BC⁹⁺ at a bond length of 0.5: a lower bound from the local energy of a Jastrow function, built term by term from a shortlist

Two electrons move around these fixed nuclei, with positions (x, y, z) in bohr:
  1: charge 6 at (0, 0, −0.183)
  2: charge 5 at (0, 0, 0.317)
E is the ground-state energy. In atomic units, without the constant repulsion between the nuclei, H = −∇²/2 + V, where ∇ acts on the coordinates of both electrons, u is the distance between them, and V is 1/u plus the sum over electrons and nuclei of −(charge)/(distance). Write Δ for ∇².
A variational calculation with many Gaussians gives −55.396, a little above E (computed). The task is to prove a lower bound without a basis set.

Terms that are alike share a coefficient, and are written as sums:
  Σ is over all the nuclei
  Σ_A is over nucleus 1
  Σ_B is over nucleus 2
  Σ_K is over the pair (1, 2), 0.50 apart
Inside a sum, a is an electron's distance from the first nucleus and b from the second. So |∇a| = 1 and Δa = 2/a, and c = ∇a·∇b is the cosine of the angle between the directions to the two nuclei. Also r² = x² + y² + z². A term for one electron stands for its sum over both.
Terms for both electrons depend on u and, inside a sum, on the electrons' distances a₁ and a₂ from the nucleus, on Hylleraas's coordinates s = a₁ + a₂ and t = a₁ − a₂, and on the scalar product h of their positions measured from it. In those terms p = a₁a₂, and c is instead h/p, the cosine of the angle between the electrons. Then
  |∇s|² = 2, |∇t|² = 2, |∇u|² = 2, |∇h|² = (s² + t²)/2, ∇s·∇t = 0, ∇s·∇u = s(1 − c)/u, ∇s·∇h = sc, ∇t·∇u = t(1 + c)/u, ∇t·∇h = −tc, ∇u·∇h = −u, Δs = 2s/p, Δt = −2t/p, Δu = 4/u, Δh = 0.
They may also use v = z/√(0.05 + r²) and w = z/(0.05 + r²), with a subscript for the electron.

The local energy of φ = exp(−S) is
  W = Hφ/φ = V + ΔS/2 − |∇S|²/2.
For any state ψ, integration by parts gives ⟨ψ|H − W|ψ⟩ = ∫|∇ψ − ψ∇φ/φ|²/2 ≥ 0, so E ≥ inf W (Barta's inequality). Here S must be finite inside the region. It may have cusps, but no kink across a surface, which would add a delta function to W. W is concave in the coefficients of S, so optimizing them is a convex problem with one constraint for each configuration, and only a few constraints are active. Adding a multiple of f to S changes W at the rate Δf/2 − ∇S·∇f. It can raise the best bound by at most its coefficient times the sum of these rates, weighted by the active constraints' Lagrange multipliers. Limits are for ε → 0⁺. Where W diverges, the constraint is that its leading coefficient is not negative, and the rates are those of that coefficient. The rates use the printed coefficients. Multipliers and optimized values are only computed. The multipliers add up to 1, apart from those where W diverges, and negligible ones are left out. “Proved” means that W ≥ the bound was verified for all configurations by interval arithmetic on boxes, with 1/r as a coordinate far away, and with each pole bounded through its coefficient. In six dimensions that is costly, so only the last S is proved. To keep it affordable, the optimization holds the coefficient of each pole at a nucleus above 0.072, and that of 1/u above 0.15. The proved bound is rounded down, and the gaps and the final percentage come from the printed energies.

Start with S = α Σ_A(a) + β Σ_B(a), a product of orbitals on all the nuclei. W's poles at the nuclei must not be negative, so α ≥ 6 and β ≥ 5. But far away all the ∇a are parallel, so |∇S|² tends to at least 242, and the best bound is only −121. S needs each cusp only near its own nucleus.

The first new term comes from a scan of logarithms and reciprocals of sums over the nuclei, with constants sized from the charges and the variational calculation. Every candidate in turn is added, with all the coefficients roughly optimized, and one is picked by how much of the gap to the computed E it closes, with a penalty for its length. The other candidates shown are sampled afterwards, favouring those that gain, but leaving out any that beat it or nearly tie.

Round 1. About 70 candidates are tried for a term γf, including these:
  f = ln(1.5 Σ_A(exp(−3a)) + Σ_B(exp(−3a))).
  f = ln(0.7 Σ_A(exp(−8a)) + Σ_B(exp(−8a))).
  f = ln(Σ(exp(−3a))), for which, with m for the sum, ∇m = Σ((−3 exp(−3a))∇a), Δm = Σ((9 − 6/a) exp(−3a)) and Δf = Δm/m − |∇m|²/m².
With all the coefficients optimized again:
  f | best γ | bound
  ln(1.5 Σ_A(exp(−3a)) + Σ_B(exp(−3a))) | −2.4 | −58.0
  ln(0.7 Σ_A(exp(−8a)) + Σ_B(exp(−8a))) | −0.50 | −62.6
  ln(Σ(exp(−3a))) | −2.3 | −59.0
Keep ln(1.5 Σ_A(exp(−3a)) + Σ_B(exp(−3a))), so that S = α Σ_A(a) + β Σ_B(a) + γ ln(1.5 Σ_A(exp(−3a)) + Σ_B(exp(−3a))).
Refined further, the optimum has γ ≈ −2.45, β ≈ −0.228 and α ≈ −0.276, and before rounding gives inf W ≈ −58.03 (computed), which leaves a gap of 2.6 to the computed E.
At the optimum, the active constraint is:
  (1) electron 1 at (0.114, 0.002, −0.152), 0.12 from nucleus 1; electron 2 at (−0.216, 0, 0.346), 0.22 from nucleus 2; u ≈ 0.60: multiplier 1

Later terms often gain nothing until others are there, so a larger search, which is not shown, first makes a shortlist. From about 270 simple terms, sized in the same way, it adds many to S, picking each to reduce the mean square of W's shortfall below a goal near the computed E. It then drops the least useful of them until eight are left, and repeats the adding and dropping twice more.
The later rounds go back to the S of round 1, and only decide in what order to add these terms, and when to stop. Each optimizes roughly with every unused one, then fully with the three that look best, and keeps the best of those. Their pairs are tried too, and the best pair is kept instead if it does clearly better and none of the three gains much alone. Only then are the pairs shown, without near-ties. A few other terms are drawn at random for comparison. They are never kept, and are left out if they nearly tie with the best of the three, or beat it.

Round 2. The shortlist has eight candidates for a term δf, and these look best:
  f = u, Δf = 4/u.
  f = u/(0.5 + u), Δf = 4/(u(0.5 + u)) − 8/(0.5 + u)² + 4u/(0.5 + u)³.
  f = ln(1.5 Σ_A(exp(−6a)) + Σ_B(exp(−6a))).
Others, for comparison:
  f = Σ_B(ln(0.05 + a)), Δf = Σ_B(2/(a(0.05 + a)) − 1/(0.05 + a)²).
  f = √(0.1 + r²), Δf = 3/√(0.1 + r²) − r²/((0.1 + r²)√(0.1 + r²)).
With all the coefficients optimized again:
  f | rate at (1) | best δ | bound
  u | −4.7 | −0.043 | −57.83
  u/(0.5 + u) | −2.7 | −0.21 | −57.72
  ln(1.5 Σ_A(exp(−6a)) + Σ_B(exp(−6a))) | −2.8 | −0.17 | −57.64
  Σ_B(ln(0.05 + a)) | −11 | −0.011 | −57.92
  √(0.1 + r²) | 0.33 | 0.61 | −57.90
Keep ln(1.5 Σ_A(exp(−6a)) + Σ_B(exp(−6a))), so that S = α Σ_A(a) + β Σ_B(a) + γ ln(1.5 Σ_A(exp(−3a)) + Σ_B(exp(−3a))) + δ ln(1.5 Σ_A(exp(−6a)) + Σ_B(exp(−6a))).
Refined further, the optimum has δ ≈ −0.169, γ ≈ −1.87, β ≈ −0.0317 and α ≈ 0.193, and before rounding gives inf W ≈ −57.64 (computed), which leaves a gap of 2.2.
At the optimum, the active constraints are:
  (1) electron 1 at (−0.23, 0, −0.09), 0.25 from nucleus 1; electron 2 at (0.23, 0, −0.09), 0.25 from nucleus 1; u ≈ 0.46: multiplier 0.82
  (2) electron 1 at (0.12, 0, −0.17), 0.12 from nucleus 1; electron 2 at (−0.07, 0, 0.43), 0.13 from nucleus 2; u ≈ 0.63: multiplier 0.18
  (3) electron 1 at (ε, 0, −0.183), on nucleus 1; electron 2 at (0.46, 0, 0.13), 0.50 from nucleus 2; u ≈ 0.56: εW → α − 2.61γ − 5.81δ − 6 (to three digits), multiplier 2.8

Round 3. The shortlist has seven candidates for a term ηf, and these look best:
  f = Σ(u²/(0.2 + s)²), Δf = Σ(12/(0.2 + s)² − 8s(1 − c)/(0.2 + s)³ − 4su²/(p(0.2 + s)³) + 12u²/(0.2 + s)⁴).
  f = u.
  f = u/(0.5 + u).
Others, for comparison:
  f = ln(10 Σ_A(exp(−6a)) + Σ_B(exp(−6a))).
  f = Σ_B(t²/(0.5 + s + u)²), Δf = Σ_B(4/(0.5 + s + u)² − 4t²/(p(0.5 + s + u)²) − 8t²(2 + c)/(u(0.5 + s + u)³) − 4st²/(p(0.5 + s + u)³) + 12st²(1 − c)/(u(0.5 + s + u)⁴) + 24t²/(0.5 + s + u)⁴).
  f = ln(Σ(1/(0.2 + a²))), for which, with m for the sum, ∇m = Σ((−2a/(0.2 + a²)²)∇a), Δm = Σ(8a²/(0.2 + a²)³ − 6/(0.2 + a²)²) and Δf = Δm/m − |∇m|²/m².
With all the coefficients optimized again:
  f | rates at (1), (2), (3) | weighted sum | best η | bound
  Σ(u²/(0.2 + s)²) | −14, −16, −1.4 | −18 | −0.040 | −57.33
  u | −6.9, −5.6, 0 | −6.7 | −0.097 | −57.16
  u/(0.5 + u) | −4.9, −2.9, 0 | −4.5 | −0.21 | −57.01
  ln(10 Σ_A(exp(−6a)) + Σ_B(exp(−6a))) | 18, −6.6, −6.0 | −3.2 | −0.076 | −57.53
  Σ_B(t²/(0.5 + s + u)²) | 0.56, 1.0, 0 | 0.64 | 0.11 | −57.58
  ln(Σ(1/(0.2 + a²))) | 2.8, −4.6, 0 | 1.5 | 0.019 | −57.61
Keep u/(0.5 + u), so that S = α Σ_A(a) + β Σ_B(a) + γ ln(1.5 Σ_A(exp(−3a)) + Σ_B(exp(−3a))) + δ ln(1.5 Σ_A(exp(−6a)) + Σ_B(exp(−6a))) + ηu/(0.5 + u).
Refined further, the optimum has η ≈ −0.195, δ ≈ −0.259, γ ≈ −1.6, β ≈ 0.0978 and α ≈ 0.375, and before rounding gives inf W ≈ −57.01 (computed), which leaves a gap of 1.6.
At the optimum, the active constraints are:
  (1) electron 1 at (0.1, 0, −0.16), 0.10 from nucleus 1; electron 2 at (0.3, 0, 0.15), 0.34 from nucleus 2; u ≈ 0.37: multiplier 0.59
  (2) electron 1 at (0.13, 0, −0.15), 0.13 from nucleus 1; electron 2 at (0.05, 0, 0.46), 0.15 from nucleus 2; u ≈ 0.62: multiplier 0.23
  (3) electron 1 at (0.28, 0, 0), 0.33 from nucleus 1; electron 2 at (−0.28, 0, 0), 0.33 from nucleus 1; u ≈ 0.56: multiplier 0.18
  (4) electron 1 at (ε, 0, −0.183), on nucleus 1; electron 2 at (0.23, 0, 0.14), 0.29 from nucleus 2; u ≈ 0.40: εW → α − 2.61γ − 5.81δ − 6 (to three digits), multiplier 0.36

Round 4. The shortlist has six candidates for a term ζf, and these look best:
  f = ln(Σ(a)), for which, with m for the sum, ∇m = Σ((1)∇a), Δm = Σ(2/a) and Δf = Δm/m − |∇m|²/m².
  f = (v₁ − v₂)²/(0.3 + u).
  f = Σ_A(t²/(0.3 + u)), Δf = Σ_A(4/(0.3 + u) − 4t²/(p(0.3 + u)) − 4t²(2 + c)/(u(0.3 + u)²) + 4t²/(0.3 + u)³).
Others, for comparison:
  f = z/√(0.05 + r²), Δf = 3r²z/((0.05 + r²)²√(0.05 + r²)) − 5z/((0.05 + r²)√(0.05 + r²)).
  f = z²/(0.05 + r²)², Δf = 2/(0.05 + r²)² − 28z²/(0.05 + r²)³ + 24r²z²/(0.05 + r²)⁴.
  f = ln(0.1 Σ_A(exp(−5a)) + Σ_B(exp(−5a))).
  f = z²/√(0.01 + r²), Δf = −7z²/((0.01 + r²)√(0.01 + r²)) + 3r²z²/((0.01 + r²)²√(0.01 + r²)) + 2/√(0.01 + r²).
With all the coefficients optimized again:
  f | rates at (1), (2), (3), (4) | weighted sum | best ζ | bound
  ln(Σ(a)) | −0.0034, −8.0, −10, 2.0 | −2.9 | −0.053 | −56.904
  (v₁ − v₂)²/(0.3 + u) | −28, −24, 18, 0 | −19 | −0.0073 | −56.919
  Σ_A(t²/(0.3 + u)) | −6.3, −5.0, 2.3, −1.1 | −4.8 | −0.040 | −56.901
  z/√(0.05 + r²) | 5.4, −1.5, −5.2, 0 | 1.9 | 0.018 | −56.989
  z²/(0.05 + r²)² | −95, −26, 120, 0 | −40 | no gain (meaning under about 1% of what is left to gain)
  ln(0.1 Σ_A(exp(−5a)) + Σ_B(exp(−5a))) | 1.5, 0.42, 11, −2.7 | 2.0 | 0.038 | −56.949
  z²/√(0.01 + r²) | 2.4, −6.7, 6.7, 0 | 1.1 | 0.042 | −56.988
Some pairs, as ζf + κg:
  f | g | best ζ, κ | bound
  Σ_A(t²/(0.3 + u)) | ln(Σ(a)) | −0.075, −0.092 | −56.69
  ln(Σ(a)) | (v₁ − v₂)²/(0.3 + u) | −0.039, −0.0063 | −56.88
  Σ_A(t²/(0.3 + u)) | (v₁ − v₂)²/(0.3 + u) | −0.027, −0.0043 | −56.90
Keep Σ_A(t²/(0.3 + u)) and ln(Σ(a)), so that S = α Σ_A(a) + β Σ_B(a) + γ ln(1.5 Σ_A(exp(−3a)) + Σ_B(exp(−3a))) + δ ln(1.5 Σ_A(exp(−6a)) + Σ_B(exp(−6a))) + ηu/(0.5 + u) + ζ Σ_A(t²/(0.3 + u)) + κ ln(Σ(a)).
Refined further, the optimum has κ ≈ −0.0926, ζ ≈ −0.0735, η ≈ −0.213, δ ≈ −0.152, γ ≈ −1.94, β ≈ 0.0495 and α ≈ 0.31, and before rounding gives inf W ≈ −56.69 (computed), which leaves a gap of 1.3.
At the optimum, the active constraints with the largest multipliers, apart from those where W diverges, are:
  (1) electron 1 at (−0.24, 0, −0.09), 0.26 from nucleus 1; electron 2 at (0.36, 0, 0.01), 0.41 from nucleus 1; u ≈ 0.61: multiplier 0.54
  (2) electron 1 at (0.16, 0, −0.11), 0.18 from nucleus 1; electron 2 at (−0.24, 0, 0.4), 0.25 from nucleus 2; u ≈ 0.65: multiplier 0.33
  (3) electron 1 at (0.08, 0, −0.09), 0.12 from nucleus 1; electron 2 at (0.17, 0, 0.31), 0.17 from nucleus 2; u ≈ 0.41: multiplier 0.11
  (4) electron 1 at (0, 0, −0.09), 0.093 from nucleus 1; electron 2 at (0, 0, 0.14), 0.18 from nucleus 2; u ≈ 0.23: multiplier 0.02

Round 5. The shortlist has four candidates for a term νf, and these look best:
  f = Σ(u²/(0.2 + s)²).
  f = Σ_K(1/(0.01 + ab)), Δf = Σ_K(−2a/(b(0.01 + ab)²) − 2b/(a(0.01 + ab)²) − 2c/(0.01 + ab)² + 2a²/(0.01 + ab)³ + 2b²/(0.01 + ab)³ + 4abc/(0.01 + ab)³).
  f = u.
Others, for comparison:
  f = (w₁ − w₂)²/(0.3 + u).
  f = Σ_K(ln(0.01 + (a − b)²)), Δf = Σ_K(4(a − b)/(a(0.01 + (a − b)²)) − 4(a − b)/(b(0.01 + (a − b)²)) + 4(1 − c)/(0.01 + (a − b)²) + 8(a − b)²(c − 1)/(0.01 + (a − b)²)²).
  f = Σ(u/(0.2 + s)), Δf = Σ(4/(u(0.2 + s)) − 2s(1 − c)/(u(0.2 + s)²) − 2su/(p(0.2 + s)²) + 4u/(0.2 + s)³).
With all the coefficients optimized again:
  f | best ν | bound
  Σ(u²/(0.2 + s)²) | −0.0052 | −56.68
  Σ_K(1/(0.01 + ab)) | −0.000051 | −56.40
  u | −0.042 | −56.63
  (w₁ − w₂)²/(0.3 + u) | no gain
  Σ_K(ln(0.01 + (a − b)²)) | no gain
  Σ(u/(0.2 + s)) | no gain
Keep Σ_K(1/(0.01 + ab)), so that S = α Σ_A(a) + β Σ_B(a) + γ ln(1.5 Σ_A(exp(−3a)) + Σ_B(exp(−3a))) + δ ln(1.5 Σ_A(exp(−6a)) + Σ_B(exp(−6a))) + ηu/(0.5 + u) + ζ Σ_A(t²/(0.3 + u)) + κ ln(Σ(a)) + ν Σ_K(1/(0.01 + ab)).
Refined further, the optimum has ν ≈ −0.0000475, κ ≈ −0.111, ζ ≈ −0.149, η ≈ −0.202, δ ≈ −0.201, γ ≈ −1.71, β ≈ 0.273 and α ≈ 0.502, and before rounding gives inf W ≈ −56.4 (computed), which leaves a gap of 1.0.

Round 6. The shortlist has three candidates for a term τf:
  f = Σ(u²/(0.2 + s)²).
  f = u.
  f = (v₁ − v₂)²/(0.3 + u).
Others, for comparison:
  f = Σ_B(u³/(0.5 + s)³), Δf = Σ_B(24u/(0.5 + s)³ − 18su(1 − c)/(0.5 + s)⁴ − 6su³/(p(0.5 + s)⁴) + 24u³/(0.5 + s)⁵).
  f = Σ(u³/(0.2 + s)³), Δf = Σ(24u/(0.2 + s)³ − 18su(1 − c)/(0.2 + s)⁴ − 6su³/(p(0.2 + s)⁴) + 24u³/(0.2 + s)⁵).
  f = ln(Σ(1/(0.5 + a)²)), for which, with m for the sum, ∇m = Σ((−2/(0.5 + a)³)∇a), Δm = Σ(6/(0.5 + a)⁴ − 4/(a(0.5 + a)³)) and Δf = Δm/m − |∇m|²/m².
With all the coefficients optimized again:
  f | best τ | bound
  Σ(u²/(0.2 + s)²) | −0.0072 | −56.37
  u | −0.056 | −56.30
  (v₁ − v₂)²/(0.3 + u) | −0.0051 | −56.36
  Σ_B(u³/(0.5 + s)³) | −0.059 | −56.34
  Σ(u³/(0.2 + s)³) | −0.0071 | −56.36
  ln(Σ(1/(0.5 + a)²)) | no gain
Some pairs, as τf + ξg:
  f | g | best τ, ξ | bound
  u | (v₁ − v₂)²/(0.3 + u) | −0.093, −0.011 | −56.11
  (v₁ − v₂)²/(0.3 + u) | Σ(u²/(0.2 + s)²) | −0.0088, −0.022 | −56.26
  u | Σ(u²/(0.2 + s)²) | −0.17, 0.044 | −56.16
Keep u and (v₁ − v₂)²/(0.3 + u), so that S = α Σ_A(a) + β Σ_B(a) + γ ln(1.5 Σ_A(exp(−3a)) + Σ_B(exp(−3a))) + δ ln(1.5 Σ_A(exp(−6a)) + Σ_B(exp(−6a))) + ηu/(0.5 + u) + ζ Σ_A(t²/(0.3 + u)) + κ ln(Σ(a)) + ν Σ_K(1/(0.01 + ab)) + τu + ξ(v₁ − v₂)²/(0.3 + u).
Refined further, the optimum has ξ ≈ −0.0106, τ ≈ −0.0968, ν ≈ −0.000142, κ ≈ −0.14, ζ ≈ −0.144, η ≈ −0.109, δ ≈ −0.23, γ ≈ −1.58, β ≈ 0.419 and α ≈ 0.66, and before rounding gives inf W ≈ −56.11 (computed), which leaves a gap of 0.71.
At the optimum, the active constraints are:
  (1) electron 1 at (0.02, 0.21, −0.19), 0.21 from nucleus 1; electron 2 at (0.33, 0, 0.13), 0.38 from nucleus 2; u ≈ 0.49: multiplier 0.736
  (2) electron 1 at (0.003, 0, −0.142), 0.041 from nucleus 1; electron 2 at (0.095, 0, −0.014), 0.19 from nucleus 1; u ≈ 0.16: multiplier 0.16
  (3) electron 1 at (0.05, 0, 0.36), 0.066 from nucleus 2; electron 2 at (0.34, 0, −0.13), 0.34 from nucleus 1; u ≈ 0.57: multiplier 0.1
  (4) electron 1 at (0, 0, −0.22), 0.037 from nucleus 1; electron 2 at (0, 0, −0.38), 0.20 from nucleus 1; u ≈ 0.16: multiplier 0.004

Round 7. The shortlist has one candidate for a term θf:
  f = Σ(u²/(0.2 + s)²).
Others, for comparison:
  f = Σ_K(ln(0.01 + (a − b)²)).
  f = Σ_B(t²/(0.5 + s)), Δf = Σ_B(4/(0.5 + s) − 4t²/(p(0.5 + s)) − 2st²/(p(0.5 + s)²) + 4t²/(0.5 + s)³).
With all the coefficients optimized again:
  f | rates at (1), (2), (3), (4) | weighted sum | best θ | bound
  Σ(u²/(0.2 + s)²) | 0.49, 30, −6.5, 29 | 4.6 | 0.029 | −56.03
  Σ_K(ln(0.01 + (a − b)²)) | 8.9, −94, −57, −110 | −15 | no gain
  Σ_B(t²/(0.5 + s)) | 1.4, 2.0, −9.0, 1.3 | 0.46 | 0.021 | −56.11
Keep Σ(u²/(0.2 + s)²), so that S = α Σ_A(a) + β Σ_B(a) + γ ln(1.5 Σ_A(exp(−3a)) + Σ_B(exp(−3a))) + δ ln(1.5 Σ_A(exp(−6a)) + Σ_B(exp(−6a))) + ηu/(0.5 + u) + ζ Σ_A(t²/(0.3 + u)) + κ ln(Σ(a)) + ν Σ_K(1/(0.01 + ab)) + τu + ξ(v₁ − v₂)²/(0.3 + u) + θ Σ(u²/(0.2 + s)²).
Refined further, the optimum has θ ≈ 0.0281, ξ ≈ −0.0111, τ ≈ −0.157, ν ≈ −0.000122, κ ≈ −0.14, ζ ≈ −0.133, η ≈ −0.126, δ ≈ −0.215, γ ≈ −1.64, β ≈ 0.406 and α ≈ 0.628, and before rounding gives inf W ≈ −56.03 (computed), which leaves a gap of 0.63.

With the coefficients rounded one at a time, optimizing the rest again, and with room left for the interval arithmetic,
  S = 0.592 Σ_A(a) + 0.38 Σ_B(a) − 1.69 ln(1.5 Σ_A(exp(−3a)) + Σ_B(exp(−3a))) − 0.2 ln(1.5 Σ_A(exp(−6a)) + Σ_B(exp(−6a))) − 0.12u/(0.5 + u) − 0.13 Σ_A(t²/(0.3 + u)) − 0.14 ln(Σ(a)) − 0.0001 Σ_K(1/(0.01 + ab)) − 0.16u − 0.01(v₁ − v₂)²/(0.3 + u) + 0.03 Σ(u²/(0.2 + s)²)
is proved to give E ≥ −56.09. Without the electrons' repulsion the energy would be −58.59 (computed), so the bound recovers about 78% of what the repulsion adds.